Vibrational levels v = 0 to 6 of ⁷⁴Ge³⁵Cl

The ²Π state of ⁷⁴Ge³⁵Cl, not rotating and with electron spin ignored, is modelled in cm⁻¹ on the whole line by

H = −1.392 d²/dx² + V, V = 30720y² − 800y³ + 2500y⁴ + 1400y⁵ + 800y⁶, y = 1 − e⁻ˣ < 1.

Here x = 1.4(r − 2.175) for a bond length r in Å, and the reduced mass 23.739 u gives the kinetic coefficient K = 1.392. V was fitted to CCSD(T)/def2-TZVPP energies from 1.98 to 2.52 Å (rms error 0.1 cm⁻¹ about its unrounded minimum) and made to keep a single well outside that range; the rounded numbers define H.

Enclose the eigenvalues E₀ < … < E₆. Could a single Morse curve have these 7 levels? All claims are about this model, not about experiment.

Bounds, including derived ones and any figure marked "at least", are rounded outwards (lower ones down, upper ones up). Unless stated otherwise, widths and differences come from the printed numbers.

A lower bound on E₆ from a trial function needs one on E₇ first. The Morse curve M = 30900(y − 0.0005)² − 5 lies under V, since V − M ≈ 4.992 + 30.9y − 180y² − 800y³ + 2500y⁴ + 1400y⁵ + 800y⁶ is never negative for y ≤ 1 (Sturm's theorem). Its levels, 414.5832(v + ½) − 1.392(v + ½)² − 5, are lower bounds by the min–max principle: E₀ ≥ 201.9, E₁ ≥ 613.7, E₂ ≥ 1022.7, E₃ ≥ 1428.9, E₄ ≥ 1832.4, E₅ ≥ 2233.0, E₆ ≥ 2630.9 and E₇ ≥ 3026.0.

As trial functions take φ_v = exp(−(148.41 − v)x − 149e⁻ˣ) L_v^(296.82 − 2v)(298e⁻ˣ), with L a Laguerre polynomial. They are the eigenfunctions of a Morse curve close to 30904(y − 0.000604)², and their mean energies ε and variances σ² are rational. Kato's inequalities, ε − σ²/(β − ε) ≤ E_v ≤ ε + σ²/(ε − α) for E_(v−1) ≤ α < ε < β ≤ E_(v+1), pass each level's best bound so far to its neighbour. Going down, the first step is 2634.70774 − 17.332/(3026.0 − 2634.70774) for E₆. Going up from E₀ ≤ 206.5248, the first step is 617.54779 + 6.8876/411.02299 for E₁.

v | ε | σ² | lower | upper
0 | 206.52480 | 3.367 | 206.5166 | 206.5248
1 | 617.54779 | 6.8876 | 617.5309 | 617.5646
2 | 1026.02995 | 7.2817 | 1026.0120 | 1026.0478
3 | 1431.97929 | 6.6290 | 1431.9628 | 1431.9957
4 | 1835.40364 | 6.8486 | 1835.3865 | 1835.4207
5 | 2236.31065 | 9.7923 | 2236.2860 | 2236.3351
6 | 2634.70774 | 17.332 | 2634.6634 | 2634.7513

Lehmann's method uses all functions at once: if (H − λ)(H − 3026.0) is negative on a j-dimensional space, at least j levels lie between λ and 3026.0, and as at most 7 lie below that, E_(7−j) > λ. Take exp(−(142.41 + k)x − 149e⁻ˣ) for k = 0, …, N − 1, which span φ₀ to φ₆ at N = 7. With Ritz values from above, the widths for some of the levels, in parts per million of the fundamental (411.0 cm⁻¹), are as follows. The first row is the table above, and the others are taken before rounding. Only the first row's time includes optimizing the exponents.

functions | E₀ | E₁ | E₃ | E₄ | E₅ | E₆ | time
one each | 20 | 82 | 80 | 83 | 120 | 210 | 700 ms
N = 7 | <0.001 | 0.0048 | 2.8 | 9.5 | 25 | 96 | 9 ms
N = 11 | <0.001 | <0.001 | <0.001 | <0.001 | <0.001 | 1.6 | 9 ms
N = 15 | <0.001 | <0.001 | <0.001 | <0.001 | <0.001 | <0.001 | 20 ms

For v = 2 and 3, ε is provably below E_v (by up to 0.0015), so the mean alone would have been a false upper bound. The best of these enclosures for ⁷⁴Ge³⁵Cl, rounded outwards, are:

v | E_v | E_v − 2E_(v−1) + E_(v−2)
0 | [206.51752, 206.51753] | –
1 | [617.54599, 617.54600] | –
2 | [1026.03099, 1026.03100] | [−2.54349, −2.54345]
3 | [1431.98076, 1431.98077] | [−2.53525, −2.53521]
4 | [1835.40323, 1835.40324] | [−2.52732, −2.52728]
5 | [2236.30601, 2236.30602] | [−2.51971, −2.51967]
6 | [2634.69641, 2634.69642] | [−2.51240, −2.51236]

A Morse spectrum has equal second differences, so these levels are not one. Extrapolating it from the lowest three gives 15E₂ − 24E₁ + 10E₀ for v = 6. That lies in [2634.53605, 2634.53654], and is too low by at least 0.15 cm⁻¹.

Gaps and ratios use the printed bounds unless stated. Intermediate decimals and uncertified values are each rounded from full precision.